Certified bond orders and spin densities of a C₁₀H₁₀ non-Kekulé diradical with one pentagon in the Hubbard model

The molecule is C₁₀H₁₀, with the SMILES [CH2]C(=C)C1=C([CH2])C=CC1=C. Its 10 carbons, numbered in that order, have one π orbital each, and the 10 bonds are 1–2–3, 4–5–6, 7–8–9–10, 2–4, 4–9 and 5–7. The Hamiltonian is H = −t Σ hᵢⱼ + U Σ nᵢ↑nᵢ↓, where hᵢⱼ = Σσ (c†ᵢσ cⱼσ + h.c.) hops along a bond. Here t = 1 and U = 1.5, so energies are in units of t.

Consider the lowest state of this finite lattice model with 10 π electrons and total spin S = Sᶻ = 1, or the equal mixture if there are several. We bound its expectation values of 12 local operators X, such as h₇₈, Sᶻ₁, n₁↑n₁↓ and S₇·S₈. A bond's order is ⟨hᵢⱼ⟩/2.

Bounds are rounded outwards (lower ones down, upper ones up). Ratios and percentages come from the printed numbers.

The Hückel levels are −2.352, −1.553, −1.247, −0.644, 0 (twice), 0.445, 1.358, 1.802 and 2.191, so 10 free electrons leave an open shell, with two in the two orbitals at 0. A Lanczos vector of spin 1 over 44,100 determinants shows that the lowest triplet has ⟨H⟩ ≤ −8.5903, against −8.2474 for the best determinant found, a correlation energy of 0.3429. So that triplet's ⟨X⟩ lies between the least and greatest values over all moments that obey its ceiling on ⟨H⟩, make ⟨A†B⟩ a positive semidefinite matrix, and have ⟨A†Z⟩ = 0 for Z = Σnᵢ − 10 and the total Sᶻ − 1 and S⁺. They are also invariant under the four permutations of the atoms that preserve H. A and B run over 1, cᵢσ, nᵢ, nᵢ↑nᵢ↓, cᵢ↑cᵢ↓ and the spins Sᵢ and the families below, together with adjoints, spin-rotated images and i ↔ j.

level | added | moments | ⟨H⟩ ≥ | room under the ceiling | room/correlation energy | seconds for all X
1 | nᵢ↓cᵢ↑ on the 10 atoms | 416 | −8.8763 | 0.2860 | 83% | 3.8
2 | Sᶻᵢcⱼ↑ + S⁻ᵢcⱼ↓ on the 10 bonds | 852 | −8.7025 | 0.1122 | 33% | 17
3 | Sᶻᵢcₖ↑ + S⁻ᵢcₖ↓ on the 14 pairs i, k two bonds apart | 1911 | −8.6522 | 0.0619 | 18% | 120
4 | stationarity conditions, ⟨[H, A†B]⟩ = 0, true of any eigenstate, for A and B of the form cᵢ↑ or nᵢ↓cᵢ↑ | 2022 | −8.6508 | 0.0605 | 18% | 180

Each end of each interval on ⟨X⟩ has its own verified certificate.

X | free electrons | level 1 | level 2 | level 3 | level 4 | symmetry-averaged trial state
h₁₂ | 1.261 | [0.76, 1.40] | [0.92, 1.35] | [1.000, 1.308] | [1.082, 1.252] | 1.190
h₂₄ | 0.849 | [0.19, 1.47] | [0.46, 1.29] | [0.579, 1.193] | [0.731, 1.015] | 0.876
h₄₅ | 0.972 | [0.46, 1.25] | [0.64, 1.16] | [0.721, 1.105] | [0.811, 1.018] | 0.920
h₅₇ | 0.854 | [0.42, 1.39] | [0.55, 1.17] | [0.608, 1.058] | [0.720, 0.949] | 0.803
h₇₈ | 1.649 | [0.62, 1.86] | [1.11, 1.79] | [1.285, 1.753] | [1.350, 1.681] | 1.592
h₇₈ − h₅₇ | 0.795 | [−0.62, 1.39] | [0.01, 1.21] | [0.270, 1.121] | [0.443, 0.926] | 0.789
Sᶻ₁ | 0.286 | [−0.03, 0.44] | [0.15, 0.40] | [0.222, 0.383] | [0.238, 0.352] | 0.324
Sᶻ₂ | 0.000 | [−0.26, 0.22] | [−0.21, 0.11] | [−0.171, 0.060] | [−0.101, −0.009] | −0.063
n₁↑n₁↓ | 0.175 | [0.00, 0.27] | [0.038, 0.206] | [0.057, 0.182] | [0.080, 0.154] | 0.117
n₅↑n₅↓ | 0.262 | [0.06, 0.37] | [0.117, 0.300] | [0.138, 0.275] | [0.166, 0.241] | 0.206
S₅·S₇ | −0.068 | [−0.59, 0.59] | [−0.24, 0.00] | [−0.177, −0.021] | [−0.166, −0.028] | −0.080
S₇·S₈ | −0.255 | [−0.66, 0.66] | [−0.50, −0.16] | [−0.454, −0.216] | [−0.438, −0.237] | −0.350

Level 2 proves that bond 7–8 has a higher order than 5–7. Level 4 proves that the interaction lowers ⟨n₁↑n₁↓⟩ and that the spin density on atom 2 is negative. No level proves that the interaction lowers ⟨S₇·S₈⟩, as in the trial state. Subtracting level 4's intervals of h₇₈ and h₅₇ would give [0.401, 0.961], 1.16 times as wide as bounding the difference itself. Stationarity narrows the intervals by 12% for S₅·S₇ up to 60% for Sᶻ₂.

A worse trial state raises the ceiling. At level 3 the interval for h₅₇ then grows like this:

ceiling raised by | room | interval | width/√room
0 | 0.0619 | [0.608, 1.058] | 1.8
0.06 | 0.1219 | [0.516, 1.147] | 1.8
0.2 | 0.2619 | [0.367, 1.288] | 1.8
0.9 | 0.9619 | [−0.062, 1.665] | 1.8

From the first row to the third, the width goes as the room to the power 0.50, near the ½ expected if the least energy at fixed ⟨X⟩ is quadratic in ⟨X⟩.